An electron in a tetragonal nanocrystal with 16 facets

In nm, the crystal is cut out by x ≤ 2, x + y ≤ 3 and x + y + 2z ≤ 4, with their images under all sign changes and the exchange of x and y. Bound the lowest eigenvalue λ of the continuum −∇² with hard walls, and the confinement energy 38.1λ/m meV for an effective mass of m = 0.13 electron masses.

Bounds are rounded outwards (lower ones down, upper ones up). Gaps, percentages and energies in meV come from the printed bounds.

facet | copies | corners | area | distance from (0, 0, 0) | copies×area/distance
x = 2 | 4 | (2, −1, −1/2), (2, 0, −1), (2, 1, −1/2), (2, 1, 1/2), (2, 0, 1), (2, −1, 1/2) | 3 | 2 | 6
x + y = 3 | 4 | (2, 1, −1/2), (1, 2, −1/2), (1, 2, 1/2), (2, 1, 1/2) | √2 | 3√2/2 | 8/3
x + y + 2z = 4 | 8 | (0, 0, 2), (2, 0, 1), (2, 1, 1/2), (1, 2, 1/2), (0, 2, 1) | 7√6/4 | 2√6/3 | 21

The volume is 8 + 4 + 56/3 = 92/3, and a ball of that volume has a lower level (Faber–Krahn), so λ ≥ 2.617. A trial state that is constant on scaled copies of the surface gives λ ≤ π²Σ(area/distance)/(3×volume) ≈ π²×29.667/(3×30.667), at most 3.183.

The section at height z or −z has the area S = 14 for 0 ≤ z ≤ 1/2, 16 − 8z² for 1/2 ≤ z ≤ 1 and 32 − 32z + 8z² for 1 ≤ z ≤ 2. By Faber–Krahn in the plane it costs at least V = (2.4048255…)²π/S, so the lowest level of −f″ + Vf is a lower bound. With each slab's least V, integrate −f″ + Vf = 2.33f downwards from f(2) = 0:

down to z | largest S | V ≥ | −f′/f
1.9 | 0.08000 | 227 | 16.6
1.8 | 0.3200 | 56.7 | 8.79
1.7 | 0.7200 | 25.2 | 6.01
1.6 | 1.280 | 14.1 | 4.52
1.5 | 2.000 | 9.08 | 3.59
1.4 | 2.880 | 6.30 | 2.94
1.3 | 3.920 | 4.63 | 2.45
1.2 | 5.120 | 3.54 | 2.07
1.1 | 6.480 | 2.80 | 1.75
1 | 8.000 | 2.27 | 1.49
0.9 | 9.520 | 1.90 | 1.26
0.8 | 10.88 | 1.66 | 1.06
0.7 | 12.08 | 1.50 | 0.880
0.6 | 13.12 | 1.38 | 0.721
0.5 | 14.00 | 1.29 | 0.575
0.4 | 14.00 | 1.29 | 0.445
0.3 | 14.00 | 1.29 | 0.326
0.2 | 14.00 | 1.29 | 0.215
0.1 | 14.00 | 1.29 | 0.108
0 | 14.00 | 1.29 | 0.0036

With no node and f still growing at the middle, λ ≥ 2.33. Among states even under x → −x, y → −y and z → −z, Liu's Crouzeix–Raviart bound (10248 faces) puts the first two levels above 2.67 and 7.14. Given the second, Lehmann–Goerisch turns each Ritz upper bound into a lower one, here with polynomials on 78 tetrahedra:

degree | functions | lower | upper | gap/upper | time
2 | 113 | 2.795 | 2.840 | 1.6% | 20 ms
3 | 369 | 2.8118 | 2.8138 | 0.071% | 50 ms
4 | 862 | 2.81250 | 2.81294 | 0.016% | 0.1 s
6 | 2871 | 2.812694 | 2.812753 | 0.0021% | 0.8 s

With 2.812694 ≤ λ ≤ 2.812753, the energy is 824.335 to 824.353 meV, of which Faber–Krahn proves 93% and the slices 83%. The lowest level that is odd under x → −x lies in [5.2904, 5.2919], by the same method, so it is 726.14 to 726.60 meV higher. The lowest level that is odd under z → −z lies in [6.5778, 6.5794], by the same method, so it is 1103.4 to 1104.0 meV higher.